Smearing bounds for a quantum plasma of two species

Point charges Z fill space on a rigid background of charge density −3/(4πr_s³), with Coulomb forces, in Hartree units. We bound the ground-state energy per particle, ε, at r_s = 0.05, 0.5, 2 and 20.

Species | Fixed share | Z | Mass | Statistics
A | 0.8 | 3 | 1 | Fermi, two flavours
B | 0.2 | 4 | 2 | Bose

Bounds are rounded outwards (lower ones down, upper ones up) unless marked ≈, and each species' trial energy is rounded up. Gaps come from the printed numbers.

Following Lieb and Narnhofer, smear each charge over a radius R, with a share Q(y) of it within yR. By Newton's theorem that lowers the repulsion, and with the self-energies Z²α/R added the electrostatic energy is positive. Here α = (1 + ∫₀¹Q²/y² dy)/2. The background costs ZβR²/(2r_s³) more, with β = ∫₀¹y² dQ. The best R = r_s∛(Zα/β) bounds the potential energy by −cZ^(5/3)/r_s, where c = (3/2)∛(α²β).

(a) The density ∝ y³(1 + 2y²)(1 − y⁵) has Q = (286/295)y⁶ + (429/295)y⁸ − (156/295)y¹¹ − (264/295)y¹³, so Q²/y² = (81796/87025)y¹⁰ + (245388/87025)y¹² + (184041/87025)y¹⁴ − (89232/87025)y¹⁵ − (284856/87025)y¹⁷ − (226512/87025)y¹⁹ + (24336/87025)y²⁰ + (82368/87025)y²² + (69696/87025)y²⁴. Then 2α = 1 + 7436/87025 + 18876/87025 + 61347/435125 − 5577/87025 − 47476/261075 − 56628/435125 + 8112/609175 + 82368/2001575 + 69696/2175625 = 1212407053/1050826875, and β = 429/590 + 1716/1475 − 132/295 − 1144/1475 = 1969/2950. So ∛(α/β) = 0.9526 and c ≤ 0.9085.

(b) The density ∝ y(1 + 2y)(1 − y⁵) has Q = (45/61)y⁴ + (72/61)y⁵ − (20/61)y⁹ − (36/61)y¹⁰, so Q²/y² = (2025/3721)y⁶ + (6480/3721)y⁷ + (5184/3721)y⁸ − (1800/3721)y¹¹ − (6120/3721)y¹² − (5184/3721)y¹³ + (400/3721)y¹⁶ + (1440/3721)y¹⁷ + (1296/3721)y¹⁸. Then 2α = 1 + 2025/26047 + 810/3721 + 576/3721 − 150/3721 − 6120/48373 − 2592/26047 + 400/63257 + 80/3721 + 1296/70699 = 19218700/15624479, and β = 30/61 + 360/427 − 180/671 − 30/61 = 2700/4697. So ∛(α/β) = 1.023 and c ≤ 0.9020.

(c) The density ∝ y²(1 + y³) has Q = (8/13)y⁵ + (5/13)y⁸, so Q²/y² = (64/169)y⁸ + (80/169)y¹¹ + (25/169)y¹⁴. Then 2α = 1 + 64/1521 + 20/507 + 5/507 = 1660/1521, and β = 40/91 + 4/13 = 68/91. So ∛(α/β) = 0.9005 and c ≤ 0.9090.

The uniform ball has α = β = 3/5 and c = 9/10, the best of these. Here ⟨Z^(5/3)⟩ = 0.8 × 6.2403 + 0.2 × 10.079 = 7.0080, which one radius for all would raise to ∛(⟨Z²⟩²⟨Z⟩) = ∛(10.4² × 3.2) = 7.0211. Ideal Fermi seas bound the kinetic energy by (0.8 × 0.43850)/r_s² ≈ 0.35080/r_s². From above, fermions take the best of a Fermi sea, a polarized one and a polarized determinant of Gaussians on a bcc lattice while bosons take a Bogoliubov state or a bcc crystal of Gaussians. The species are either mixed but independent, or apart in neutral domains, and the table has each one's energy per particle.

r_s | 0.05 | 0.5 | 2 | 20
ε ≥, uniform balls of one radius | 13.9 | −11.24 | −3.072 | −0.3151
ε ≥, (a) | 12.9 | −11.34 | −3.096 | −0.3175
ε ≥, (b) | 13.8 | −11.24 | −3.073 | −0.3152
ε ≥, (c) | 12.9 | −11.34 | −3.098 | −0.3177
ε ≥, uniform balls with R ∝ ∛Z | 14.1 | −11.22 | −3.066 | −0.3145
A mixed | 123.5 (sea) | −3.76 (polarized) | −1.744 (crystal) | −0.2287 (crystal)
B mixed | −41.9 (Bogoliubov) | −8.37 (crystal) | −2.468 (crystal) | −0.2725 (crystal)
ε ≤, mixed | 90.5 | −4.68 | −1.888 | −0.2374
A apart | 155.4 (sea) | −3.83 (polarized) | −1.876 (crystal) | −0.2504 (crystal)
B apart | −64.6 (Bogoliubov) | −12.05 (crystal) | −3.763 (crystal) | −0.4278 (crystal)
ε ≤, apart | 111.4 | −5.47 | −2.253 | −0.2858
best gap/(0.9⟨Z^(5/3)⟩/r_s) | 61% | 46% | 26% | 9.1%